Is the CCSD density matrix that of any state? 1,2-dioxetanedione (C₂O₄) with C1–O1 and C2–O4 at 1.4 Å, (10e, 9o)

The model geometry is planar C2v, with these bond lengths in Å: C1–O1, C2–O4 1.17; C1–O2, C2–O3 1.39; C1–C2 1.55; O2–O3 1.42. Angle: O1–C1–C2 142°. From there C1–O1 and C2–O4 are set to 1.4 Å, the pieces moving rigidly. H is the Coulomb Hamiltonian of 10 electrons in the 9 natural orbitals of a ¹A₁ CASSCF/6-31G solution, with 17 inner orbitals (9 a₁, 1 b₁, 7 b₂) kept full. This finite model is defined by its integrals in double precision, and its lower bounds say nothing about the continuum.

Orbitals (C2v labels; main atomic weights):
1 (a₂): π*(O2–O3); O2/O3 2p 92%
2 (b₂): σ(C1–O1, C2–O4); O1/O4 2p 60%, C 2p 22%
3 (a₁): σ(C1–O1, C2–O4); O1/O4 2p 62%, C 2p 27%
4 (b₁): π(C–O, C–C); O1/O4 2p 53%, C 2p 44%
5 (a₂): π(C1–O1, C2–O4); O1/O4 2p 74%, C 2p 24%
6 (b₁): π*(C1–O1, C2–O4); C 2p 48%, O1/O4 2p 46%
7 (a₂): π*(C–O, C–C); C 2p 66%, O1/O4 2p 25%
8 (b₂): σ*(C1–O1, C2–O4); O1/O4 2p 36%, C 2s 28%, C 2p 21%
9 (a₁): σ*(C1–O1, C2–O4); O1/O4 2p 33%, C 2p 30%, C 2s 22%

The determinant Φ with occupations |222220000⟩ lies at −374.6982 hartree. E is H's lowest singlet eigenvalue, in millihartree (mEh) from there, and −E will be called the correlation energy. Which positivity conditions do the CCSD moments break, and does that take the CCSD energy below E?

Energy bounds are rounded outwards (lower ones down, upper ones up), and the Hartree–Fock, MP2, CCSD and CCSD(T) energies towards E. The bounds' gaps, and the percentages that follow, come from the printed numbers.

⟨H⟩ is linear in the one- and two-electron density matrices (the moments), so its minimum under conditions that every state obeys is a lower bound, here certified in interval arithmetic. The minimizing moments are called the optimum. With annihilators a, occupations n = a†a and their total N, ⟨B†B⟩ ≥ 0 for any linear combination B of monomials aa (D), a†a† (Q) or a†a (G). For aaa (T1) or a†aa (T2), the three-electron terms cancel in ⟨B†B + BB†⟩ ≥ 0. The moments are spin-invariant, and obey the sum rules ⟨X(N − 10)⟩ = ⟨XS_z⟩ = 0 for X = 1 or a†a.

Full CI (1,368 ¹A₁ functions) gives a state Ψ with the leading weights |222220000⟩ 0.838, |222111100⟩ 0.041, |222202000⟩ 0.029, |222022000⟩ 0.013, |211220011⟩ 0.0085, |221211010⟩ 0.0061. Ψ proves E ≤ −220.880 and is numerically exact, so a lower bound's gap to that is its own slack. MP2, CCSD (iterated from the CISD amplitudes) and CCSD(T) are floating-point values for the same H, on the restricted Hartree–Fock solution that Φ relaxes to. Its HOMO–LUMO gap is 0.49 hartree. In mEh from Φ, it lies at −3.055, MP2 at −187.393, CCSD at −216.280 and CCSD(T) at −218.514.

The CCSD moments are symmetrized matrix elements between its left (Λ) and right states. They obey the sum rules and give its energy, but since the two states differ, squares need not be positive. Like the optima, they are uncertified. In this selection, n with no arrow counts both spins, and S is an orbital's spin.
rounded mean of | Ψ | CCSD | DQG+T1+T2 | DQG
n₁ | 1.999 | 1.999 | 1.999 | 1.997
n₂ | 1.956 | 1.959 | 1.955 | 1.951
n₃ | 1.954 | 1.957 | 1.953 | 1.949
n₄ | 1.890 | 1.896 | 1.890 | 1.883
n₅ | 1.855 | 1.867 | 1.854 | 1.826
n₆ | 0.164 | 0.151 | 0.165 | 0.197
n₇ | 0.092 | 0.087 | 0.091 | 0.097
n₈ | 0.046 | 0.043 | 0.048 | 0.052
n₉ | 0.044 | 0.041 | 0.045 | 0.048
a†₆↑a†₆↓a₅↓a₅↑ | −0.166 | −0.160 | −0.168 | −0.214
a†₆↑a†₆↓a₄↓a₄↑ | −0.112 | −0.109 | −0.111 | −0.102
a†₇↑a†₇↓a₄↓a₄↑ | −0.082 | −0.083 | −0.082 | −0.116
S₄·S₅ | −0.032 | −0.032 | −0.032 | −0.029
S₆·S₇ | −0.032 | −0.032 | −0.032 | −0.030

An eigenvalue is the least value of a condition's mean square over B with coefficients of norm 1. For the CCSD moments:
condition | eigenvalue | its operator B
D | −0.00050 | 0.99 a₇↓a₇↑ + …
Q | −0.00034 | 0.87 a†₄↑a†₄↓ − 0.32 a†₃↑a†₃↓ − 0.32 a†₂↑a†₂↓ + 0.12 a†₅↑a†₅↓ + 0.12 a†₆↑a†₆↓ + …
G | −0.00048 | 0.86 a†₅↑a₇↓ + 0.40 a†₄↑a₆↓ + 0.20 a†₂↑a₈↓ + 0.19 a†₃↑a₉↓ − 0.13 a†₆↑a₄↓ + …
T1 | −0.00047 | 0.98 a₇↓a₇↑a₁↑ + …
T2 | −0.0024 | 0.32 n₆↓a₆↑ + 0.32 n₇↓a₆↑ + 0.23 a†₄↑a₇↑a₅↑ + 0.22 a†₄↓a₇↑a₅↓ + 0.21 a†₅↑a₇↑a₄↑ + …

CCSD violates D, for example on orbitals 4 [π(C–O, C–C)], 5 [π(C1–O1, C2–O4)], 6 [π*(C1–O1, C2–O4)] and 7 [π*(C–O, C–C)]. Take B₁ = a₅↑a₄↑ and B₂ = a₇↑a₆↑.
rounded mean of | Ψ | CCSD
B₁†B₁ = n₄↑n₅↑ | 0.87597 | 0.88126
B₂†B₂ = n₆↑n₇↑ | 0.00374 | 0.00022
B₁†B₂ = a†₄↑a†₅↑a₇↑a₆↑ | −0.01585 | −0.01667
In the last column the cross term's size exceeds the Cauchy–Schwarz limit √(0.88126×0.00022) = 0.01392. For B = B₁ + 40B₂, ⟨B†B⟩ = 0.88126 + 1600×0.00022 − 80×0.01667 = −0.10034, against 5.59197 in Ψ.

CCSD violates Q, for example on orbitals 4 [π(C–O, C–C)], 5 [π(C1–O1, C2–O4)], 6 [π*(C1–O1, C2–O4)] and 7 [π*(C–O, C–C)]. Take B₁ = a†₆↑a†₇↑ and B₂ = a†₄↑a†₅↑.
rounded mean of | Ψ | CCSD
B₁†B₁ = (1−n₆↑)(1−n₇↑) = 1 − n₆↑ − n₇↑ + n₆↑n₇↑ | 0.87554 | 0.88090
B₂†B₂ = (1−n₄↑)(1−n₅↑) = 1 − n₄↑ − n₅↑ + n₄↑n₅↑ | 0.00369 | 0.00021
B₁†B₂ = a₇↑a₆↑a†₄↑a†₅↑ = a†₄↑a†₅↑a₇↑a₆↑ | −0.01585 | −0.01667
In the last column the cross term's size exceeds the Cauchy–Schwarz limit √(0.88090×0.00021) = 0.01360. For B = B₁ + 39B₂, ⟨B†B⟩ = 0.88090 + 1521×0.00021 − 78×0.01667 = −0.09995, against 5.25173 in Ψ.

CCSD violates G, for example on orbitals 4 [π(C–O, C–C)], 5 [π(C1–O1, C2–O4)], 6 [π*(C1–O1, C2–O4)] and 7 [π*(C–O, C–C)]. Take B₁ = a†₄↑a₆↓ and B₂ = a†₅↑a₇↓.
rounded mean of | Ψ | CCSD
B₁†B₁ = (1−n₄↑)n₆↓ = n₆↓ − n₄↑n₆↓ | 0.02688 | 0.02267
B₂†B₂ = (1−n₅↑)n₇↓ = n₇↓ − n₅↑n₇↓ | 0.01819 | 0.01469
B₁†B₂ = a†₆↓a₄↑a†₅↑a₇↓ = −a†₅↑a†₆↓a₇↓a₄↑ | 0.01855 | 0.01832
In the last column the cross term's size exceeds the Cauchy–Schwarz limit √(0.02267×0.01469) = 0.01825. For B = 4B₁ − 5B₂, ⟨B†B⟩ = 16×0.02267 + 25×0.01469 − 40×0.01832 = −0.00283, against 0.14283 in Ψ.

CCSD violates T1, for example on orbitals 1 [π*(O2–O3)], 4 [π(C–O, C–C)], 5 [π(C1–O1, C2–O4)] and 7 [π*(C–O, C–C)]. Take B₁ = a₄↓a₄↑a₁↑, B₂ = a₅↓a₅↑a₁↑ and B₃ = a₇↓a₇↑a₁↑ (braces are anticommutators).
rounded mean of | Ψ | CCSD
{B₁†, B₁} = n₁↑n₄↑n₄↓ + (1−n₁↑)(1−n₄↑)(1−n₄↓) = 1 − n₁↑ − n₄↑ − n₄↓ + n₁↑n₄↑ + n₁↑n₄↓ + n₄↑n₄↓ | 0.91216 | 0.91546
{B₂†, B₂} = n₁↑n₅↑n₅↓ + (1−n₁↑)(1−n₅↑)(1−n₅↓) | 0.89406 | 0.90003
{B₃†, B₃} = n₁↑n₇↑n₇↓ + (1−n₁↑)(1−n₇↑)(1−n₇↓) | 0.01482 | 0.01262
{B₁†, B₂} = [n₁↑ + (1−n₁↑)]a†₄↑a†₄↓a₅↓a₅↑ = a†₄↑a†₄↓a₅↓a₅↑ | 0.02595 | 0.02565
{B₁†, B₃} = [n₁↑ + (1−n₁↑)]a†₄↑a†₄↓a₇↓a₇↑ = a†₄↑a†₄↓a₇↓a₇↑ | −0.08156 | −0.08282
{B₂†, B₃} = [n₁↑ + (1−n₁↑)]a†₅↑a†₅↓a₇↓a₇↑ = a†₅↑a†₅↓a₇↓a₇↑ | −0.07384 | −0.07126
For B = B₁ + B₂ + 12B₃, the last column gives ⟨B†B + BB†⟩ = 0.91546 + 0.90003 + 144×0.01262 + 2×0.02565 − 24×0.08282 − 24×0.07126 = −0.01385, against 0.26260 in Ψ.

CCSD violates T2, for example on orbitals 1 [π*(O2–O3)], 2 [σ(C1–O1, C2–O4)], 4 [π(C–O, C–C)], 5 [π(C1–O1, C2–O4)], 6 [π*(C1–O1, C2–O4)], 7 [π*(C–O, C–C)] and 8 [σ*(C1–O1, C2–O4)]. Take B₁ = a†₇↓a₅↑a₁↑, B₂ = a†₆↓a₄↑a₁↑, B₃ = a†₅↓a₇↑a₁↑ and B₄ = a†₂↓a₈↑a₁↑.
rounded mean of | Ψ | CCSD
{B₁†, B₁} = n₁↑n₅↑(1−n₇↓) + (1−n₁↑)(1−n₅↑)n₇↓ = n₇↓ + n₁↑n₅↑ − n₁↑n₇↓ − n₅↑n₇↓ | 0.89950 | 0.90414
{B₂†, B₂} = n₁↑n₄↑(1−n₆↓) + (1−n₁↑)(1−n₄↑)n₆↓ | 0.88915 | 0.89445
{B₃†, B₃} = n₁↑(1−n₅↓)n₇↑ + (1−n₁↑)n₅↓(1−n₇↑) | 0.01825 | 0.01477
{B₄†, B₄} = n₁↑(1−n₂↓)n₈↑ + (1−n₁↑)n₂↓(1−n₈↑) | 0.00693 | 0.00615
{B₁†, B₂} = −[n₁↑ + (1−n₁↑)]a†₅↑a†₆↓a₇↓a₄↑ = −a†₅↑a†₆↓a₇↓a₄↑ | 0.01855 | 0.01832
{B₁†, B₃} = −[n₁↑ + (1−n₁↑)]a†₅↑a†₅↓a₇↓a₇↑ = −a†₅↑a†₅↓a₇↓a₇↑ | 0.07384 | 0.07126
{B₁†, B₄} = −[n₁↑ + (1−n₁↑)]a†₂↓a†₅↑a₈↑a₇↓ = −a†₂↓a†₅↑a₈↑a₇↓ | −0.01667 | −0.01671
{B₂†, B₃} = [n₁↑ + (1−n₁↑)]a†₄↑a†₅↓a₇↑a₆↓ = a†₄↑a†₅↓a₇↑a₆↓ | 0.09412 | 0.09116
{B₂†, B₄} = −[n₁↑ + (1−n₁↑)]a†₂↓a†₄↑a₈↑a₆↓ = −a†₂↓a†₄↑a₈↑a₆↓ | −0.01830 | −0.01854
{B₃†, B₄} = −[n₁↑ + (1−n₁↑)]a†₂↓a†₇↑a₈↑a₅↓ = −a†₂↓a†₇↑a₈↑a₅↓ | −0.00461 | −0.00471
For B = 2B₁ + 3B₂ − 29B₃ − 8B₄, the last column gives ⟨B†B + BB†⟩ = 4×0.90414 + 9×0.89445 + 841×0.01477 + 64×0.00615 + 12×0.01832 − 116×0.07126 + 32×0.01671 − 174×0.09116 + 48×0.01854 − 464×0.00471 = −0.18718, against 1.94520 in Ψ.

The lower bounds L are:
conditions | L | gap over −E | seconds
DQ | −2630.741 | 1091% | 0.08
DQG | −234.052 | 6.0% | 0.2
DQG+T1 | −226.423 | 2.5% | 0.4
DQG+T1+T2 | −222.045 | 0.53% | 3.4
Each comes with an identity ⟨H⟩ − L = a sum of squares, which holds for any moments that obey the sum rules. Split by condition, the certificates found give, in mEh:
certificate | moments | D | Q | G | T1 | T2 | rounding | ⟨H⟩ − L
DQ | Ψ | 785.220 | 1624.640 | – | – | – | 0.001 | 2409.861
DQ | CCSD | 779.431 | 1635.030 | – | – | – | 0.000 | 2414.461
DQG | Ψ | 1.119 | 1.313 | 10.739 | – | – | 0.001 | 13.172
DQG | CCSD | 1.226 | 1.534 | 15.013 | – | – | −0.001 | 17.772
DQG+T1 | Ψ | 0.560 | 0.369 | 3.407 | 1.206 | – | 0.001 | 5.543
DQG+T1 | CCSD | −0.026 | 0.095 | 8.925 | 1.150 | – | −0.001 | 10.143
DQG+T1+T2 | Ψ | 0.000 | 0.002 | 0.650 | 0.003 | 0.510 | 0.000 | 1.165
DQG+T1+T2 | CCSD | 0.000 | 0.007 | 2.522 | 0.009 | 3.228 | −0.001 | 5.765

CCSD is at least 4.600 mEh above E (about 2.1% of −E), although no state has its moments. CCSD(T) is at least 2.366 mEh above E (about 1.1% of −E). MP2 is at least 33.487 mEh above E (about 15% of −E).